Ground-state phase diagram of the hard-core lattice gas on the trellis lattice

The infinite trellis lattice has sites (0,0), (0,1), repeated with periods (2,0) and (1,2), with metric R² = x² + 3y². Each site has an occupation n = 0 or 1, and H = Σ V nᵢnⱼ − Σ μ nᵢ, counting each pair once, with couplings labelled by symmetry class. No two particles may form a pair of class 1 or 2.

class | R² | example | pairs per site
1 | 3 | (0,0) to (0,1) | 1/2
2 | 4 | (1,−1) to (0,0) | 1
2′ | 4 | (0,0) to (2,0) | 1
3 | 7 | (0,0) to (2,1) | 1

Bound the ground-state energy per site, E₀, for all real V₂′, V₃ and μ.

With spatial averages θ = ⟨n⟩ and P = ⟨nᵢnⱼ⟩, the energy per site is E = −μθ + V₂′P₂′ + V₃P₃. An inequality that holds in every state of a small cluster can be averaged over all the cluster's symmetry images. That makes it a linear constraint on these moments in any configuration, periodic or not. Below, a, b, c, … are the values on a cluster's sites, in order, and brackets give the classes of their pairs.

On the right triangle a (0,0), b (2,0), c (0,1) [ac excluded; ab in class 2′; bc in 3], the integer N = a−b+c has ⟨N⟩ = θ and ⟨N²⟩ = 3θ − 2P₂′ − 2P₃, so N(N−1) ≥ 0 gives L₁ = θ − P₂′ − P₃ ≥ 0.
On the equilateral triangle a (1,−1), b (0,0), c (2,0) [ab, ac excluded; bc in 2′], (a+b+c−1)(a+b+c−2) ≥ 0 gives L₂ = 1 − 3θ + P₂′ ≥ 0.
On the rectangle a (0,0), b (2,0), c (0,1), d (2,1) [ac, bd excluded; ab, cd in 2′; ad, bc in 3], N = a+b+c+d has ⟨N⟩ = 4θ and ⟨N²⟩ = 4θ + 4P₂′ + 4P₃, so (N−1)(N−2) ≥ 0 gives L₃ = 1 − 4θ + 2P₂′ + 2P₃ ≥ 0.
On a (0,0), b (0,1), c (2,1), d (−1,2), e (1,2) [ab, bd, be, ce excluded; de in 2′; ac in 3; ad, ae in a further class 5, with R² = 13], L₄ = ⟨ade + 2a(1−c)(1−e) + (1−a)(1−b)(1−d)(1−e)⟩ = 1 − 2θ + P₂′ − 2P₃ ≥ 0.
On a (1,−1), b (−2,0), c (0,0), d (2,0), e (4,0), f (−2,1), g (0,1), k (2,1), l (4,1), m (−1,2), o (1,2), p (3,2), add these lines, whose means follow the arrows:
  2(c + d) + b + e − 2(g + k) − 4(m + o + p) → −10θ
  2(mo + op) − (bc + de) − 2cd → 0, in class 2′
  −(bg + ek) − 2(cf + dl) − 3(ck + dg) → −12P₃
  gp + km − (ab + ae) → 0, in a further class 4, with R² = 12
  2mp − (fk + gl) → 0, in a further class 6, with R² = 16
Over 358 allowed states the least sum is −6, so L₅ = 3 − 5θ − 6P₃ ≥ 0.
On a (−1,−1), b (1,−1), c (3,−1), d (−2,0), e (0,0), f (2,0), g (4,0), k (−2,1), l (0,1), m (2,1), o (4,1), p (−1,2), r (1,2), s (3,2), t (−1,3), u (1,3), v (3,3), add:
  2u − (k + o) − 2b − 3(a + c + p + s) − 4r → −18θ
  ab + bc + pr + rs − 2(ef + lm + tu + uv) → −4P₂′
  −2(dl + ek + fo + gm + pu + rt + rv + su) − 4(em + fl) → −24P₃
  2(kt + ov) − (ak + bl + bm + co) → 0, in class 5
  2ac − (df + eg) → 0, in class 6
Over 3,590 allowed states the least sum is −12, so L₆ = 6 − 9θ − 2P₂′ − 12P₃ ≥ 0.

These, with the obvious P₂′ ≥ 0 and P₃ ≥ 0, enclose a polytope with 10 vertices. As E is linear, its least value at a vertex bounds E₀ from below.

vertex | k with Lₖ = 0 | θ | P₂′ | P₃ | E
I | 1, 2, 3 | 1/2 | 1/2 | 0 | (V₂′ − μ)/2
II | 1 | 0 | 0 | 0 | 0
III | 3 | 1/4 | 0 | 0 | −μ/4
IV | 2, 3, 4 | 1/3 | 0 | 1/6 | (V₃ − 2μ)/6
V | 1, 4 | 1/4 | 0 | 1/4 | (V₃ − μ)/4
VI | 2, 4, 5 | 3/8 | 1/8 | 3/16 | (2V₂′ + 3V₃ − 6μ)/16
VII | 1, 4, 5 | 1/3 | 1/9 | 2/9 | (V₂′ + 2V₃ − 3μ)/9
VIII | 2, 5, 6 | 2/5 | 1/5 | 1/6 | (6V₂′ + 5V₃ − 12μ)/30
IX | 1, 5, 6 | 3/8 | 3/16 | 3/16 | (3V₂′ + 3V₃ − 6μ)/16
X | 1, 2, 6 | 4/9 | 1/3 | 1/9 | (3V₂′ + V₃ − 4μ)/9

Periodic structures realize these:
I: particles only where y ≡ 1 mod 2 (2-site cell).
II: the empty lattice.
III: particles only where 2x − y ≡ 0 mod 8 (4-site cell).
IV: particles only where 2x − y ≡ 0, 1 mod 6 (6-site cell).
V: particles only at (0,0), (2,1), with periods (4,0), (2,4) (8-site cell).
VI: particles only where 2x − 7y ≡ 0, 1, 4, 17, 20, 21 mod 32 (16-site cell).
VII: particles only at (0,−3), (0,0), (4,0), (2,1), (−1,2), (1,3), with periods (6,0), (3,6) (18-site cell).
VIII: particles only where 12x + y ≡ 0, 2, 5, 9, 10, 15, 16, 20, 23, 25, 26, 29 mod 30 (30-site cell).
IX: particles only at (0,−3), (2,−3), (−2,0), (0,0), (2,0), (4,1), (−1,2), (1,2), (3,3), (5,3), (0,4), (2,5), with periods (8,0), (4,8) (32-site cell).

No structure was found for X, so the bounds do not meet everywhere. At μ = 3, V₂′ = 0, V₃ = −2, for example, X and VIII give −14/9 ≤ E₀ ≤ −23/15, a gap of 1.4% of the range of the realized vertices' energies, −23/15 to 0. A realized vertex is a ground state wherever no adjacent vertex (in brackets) is lower, for example:
III: 2V₂′ ≥ μ (I), μ ≥ 0 (II), 2V₃ ≥ μ (IV).
IV: 3V₂′ ≥ V₃ + μ (I), μ ≥ 2V₃ (III), V₃ + μ ≥ 0 (V), 6V₂′ + V₃ ≥ 2μ (VI).
V: μ ≥ V₃ (II), V₃ + μ ≤ 0 (IV), 4V₂′ ≥ V₃ + 3μ (VII).
VI: 2μ ≥ 6V₂′ + V₃ (IV), 5V₃ + 6μ ≥ 2V₂′ (VII), 18V₂′ ≥ 5V₃ + 6μ (VIII).
VII: V₃ + 3μ ≥ 4V₂′ (V), 2V₂′ ≥ 5V₃ + 6μ (VI), 11V₂′ ≥ 5V₃ + 6μ (IX).
VIII: 5V₃ + 6μ ≥ 18V₂′ (VI), 5V₃ + 6μ ≥ 3V₂′ (IX), 12V₂′ ≥ 5V₃ + 4μ (X).
IX: 5V₃ + 6μ ≥ 11V₂′ (VII), 3V₂′ ≥ 5V₃ + 6μ (VIII), 21V₂′ ≥ 11V₃ + 10μ (X).

The last table starts from the box in which each moment has its own range, and admits the Lₖ by cluster size. It counts the region's vertices and those that a structure realizes. The searches whose results were kept took 1 s.

inequalities | vertices | realized | relative volume
none | 8 | 1 | 132
up to 3 sites | 4 | 2 | 1.22
up to 4 sites | 5 | 4 | 1.07
up to 5 sites | 6 | 5 | 1.01
up to 12 sites | 8 | 7 | 1.001
up to 17 sites | 10 | 9 | 1.000